Sturmian bounds for He₂H₃⁶⁺ as a piece of the triangular lattice

Nuclei 1–5, of charges 1, 1, 2, 2, 1, are fixed in the xy plane at (0,1), (1,0), (1,2), (3,2) and (5,2), with x in units of 0.6 and y in units of 0.6√3. An electron in ℝ³, at distances r₁, …, r₅ from them, has H = −½Δ − 1/r₁ − 1/r₂ − 2/r₃ − 2/r₄ − 1/r₅ in atomic units. We enclose its ground energy E.

Bounds are rounded outwards (lower ones down, upper ones up), and the ratios Mv/v up for E's lower bound and down for its upper one. Gaps and percentages of −E come from the printed bounds.

The point group is Cs, and no two sites are equivalent. The table gives the distances Rᵢⱼ, the potential of the other charges Zⱼ, and ⟨H⟩ (rounded up) in each nucleus's own 1s orbital. Distances, overlaps and matrices are shown rounded, but used unrounded.
site | to 1 | to 2 | to 3 | to 4 | to 5 | Σ Zⱼ/Rᵢⱼ | 1s energy
1 | 0 | 1.2 | 1.2 | 2.08 | 3.17 | 3.78 | −3.72
2 | 1.2 | 0 | 2.08 | 2.4 | 3.17 | 2.94 | −3.20
3 | 1.2 | 2.08 | 0 | 1.2 | 2.4 | 3.40 | −5.32
4 | 2.08 | 2.4 | 1.2 | 0 | 1.2 | 3.40 | −5.32
5 | 3.17 | 3.17 | 2.4 | 1.2 | 0 | 3.13 | −3.26
Site 3 gives E ≤ −5.32, and merging all 7 units of charge gives E ≥ −24.5.

In the inner product of −½Δ + k²/2, k/rᵢ = Σₙ Pᵢₙ/n, where Pᵢₙ projects on the n² Sturmians of shell n about site i (hydrogen orbitals, all with exponent k). So H ≥ −k²/2 exactly when K = Σ ZᵢPᵢₙ/n is at most k (Birman–Schwinger). Past shell N, replacing 1/n by 1/(N+1) raises K and gives a lower bound on E, while replacing it by 0 gives an upper bound. As Σₙ Pᵢₙ = 1, either leaves a finite matrix.

For N = 1, K ≤ 3.5 + ½Σ ZᵢPᵢ₁, and that sum's nonzero eigenvalues are those of Mᵢⱼ = S(Rᵢⱼ)Zⱼ, with the overlap S(R) = (1+kR)e^(−kR). For a positive v, the top one lies between the least and greatest (Mv)ᵢ/vᵢ (Collatz–Wielandt). At k = 4.6, S(1.2) = 0.026, S(2.08) = 0.00074 and the rest are under 0.0005. Here are M and a v:
M | 1 | 2 | 3 | 4 | 5 | v | Mv/v
1 | 1 | 0.026 | 0.052 | 0.001 | <0.001 | 1 | 1.080
2 | 0.026 | 1 | 0.001 | <0.001 | <0.001 | 1 | 1.028
3 | 0.026 | 0.001 | 2 | 0.052 | <0.001 | 1 | 2.080
4 | 0.001 | <0.001 | 0.052 | 2 | 0.026 | 1 | 2.080
5 | <0.001 | <0.001 | <0.001 | 0.052 | 1 | 1 | 1.053
So K ≤ 3.5 + 2.080/2 ≤ 4.6, and E ≥ −10.58.
For the upper bound, K ≥ Σ ZᵢPᵢ₁. At k = 2.45, S(1.2) = 0.208, S(2.08) = 0.037, S(2.4) = 0.019 and S(3.17) = 0.0037. Here are M and a v:
M | 1 | 2 | 3 | 4 | 5 | v | Mv/v
1 | 1 | 0.208 | 0.417 | 0.075 | 0.004 | 1 | 2.969
2 | 0.208 | 1 | 0.075 | 0.038 | 0.004 | 0 | –
3 | 0.208 | 0.037 | 2 | 0.417 | 0.019 | 4 | 2.473
4 | 0.037 | 0.019 | 0.417 | 2 | 0.208 | 4 | 2.478
5 | 0.004 | 0.004 | 0.038 | 0.417 | 1 | 1 | 2.823
So K reaches 2.473 ≥ 2.45, and E ≤ −3.00125.

More shells, with k tuned, give these bounds in interval arithmetic. Only functions invariant under Cs are needed, as the ground state is positive.
N | functions | tail 7/(N+1) | lower | upper | gap/(−E) | time
1 | 5 | 7/2 | −10.3 | −3.0 | 127% | 30 ms
2 | 20 | 7/3 | −7.17 | −4.00 | 55% | 10 ms
3 | 50 | 7/4 | −6.27 | −4.80 | 26% | 20 ms
4 | 100 | 7/5 | −5.98 | −5.28 | 12% | 30 ms
6 | 280 | 1 | −5.84 | −5.65 | 3.3% | 60 ms
8 | 600 | 7/9 | −5.799 | −5.721 | 1.4% | 0.3 s
12 | 1820 | 7/13 | −5.780 | −5.753 | 0.47% | 2.8 s
From N = 8 to 12 the gap falls like N^−2.6. The upper bound passes site 3's −5.32 by N = 6. An uncertified Ritz calculation in 269 Gaussians gives −5.770.

A cut only misprices the weight beyond it. Here, uncertified, are the N = 12 trial state's weights ⟨Pᵢₙ⟩ in percent, the Gaussians' ⟨1/rᵢ⟩ = −∂E/∂Zᵢ, and the same derivative of the N = 2 lower bound.
site | n=1 | 2 | 3 | 4 | 5 | 6 | 7 | n>7 | ⟨1/rᵢ⟩ | at N=2
1 | 2.8 | 12.5 | 28.3 | 27.8 | 13.1 | 5.5 | 2.7 | 7.3 | 0.693 | 1.15
2 | 0.2 | 1.7 | 8.7 | 23.6 | 30.4 | 16.3 | 5.7 | 13.4 | 0.476 | 1.11
3 | 46.3 | 26.0 | 15.8 | 6.6 | 2.0 | 1.0 | 0.6 | 1.7 | 1.56 | 2.31
4 | 43.5 | 25.0 | 18.5 | 7.4 | 2.1 | 1.1 | 0.6 | 1.8 | 1.51 | 2.30
5 | 1.1 | 7.1 | 20.9 | 27.5 | 19.2 | 9.8 | 4.4 | 10.0 | 0.589 | 1.14
So ⟨−½Δ⟩ ≈ −5.770 + 0.693 + 0.476 + 2×1.56 + 2×1.51 + 0.589 ≈ 2.1. Cutting only some sites from 8 shells to 2 drops the lower bound from −5.799 to −6.136 for {2} (5.9% of −E), −6.065 for {5} (4.6%), −6.005 for {1} (3.6%), −5.924 for {4} (2.2%) and −5.917 for {3} (2.1%).

Multiplying every length by t, at N = 8, with the nuclear repulsion U ≥ 11.72/t:
t | E | gap/(−E) | E + U at least
0.25 | [−12.924, −12.907] | 0.13% | 33.9
0.5 | [−8.861, −8.830] | 0.35% | 14.5
0.75 | [−6.932, −6.881] | 0.74% | 8.69
1 | [−5.799, −5.721] | 1.4% | 5.92
1.25 | [−5.06, −4.94] | 2.4% | 4.31
1.5 | [−4.55, −4.38] | 3.9% | 3.26
2 | [−3.93, −3.62] | 8.6% | 1.93
E rises with t (Lieb–Simon), so each row's lower bound holds out to the next, starting from −24.5 at t = 0. That keeps E + U above He⁺'s −2 for all t ≤ 2.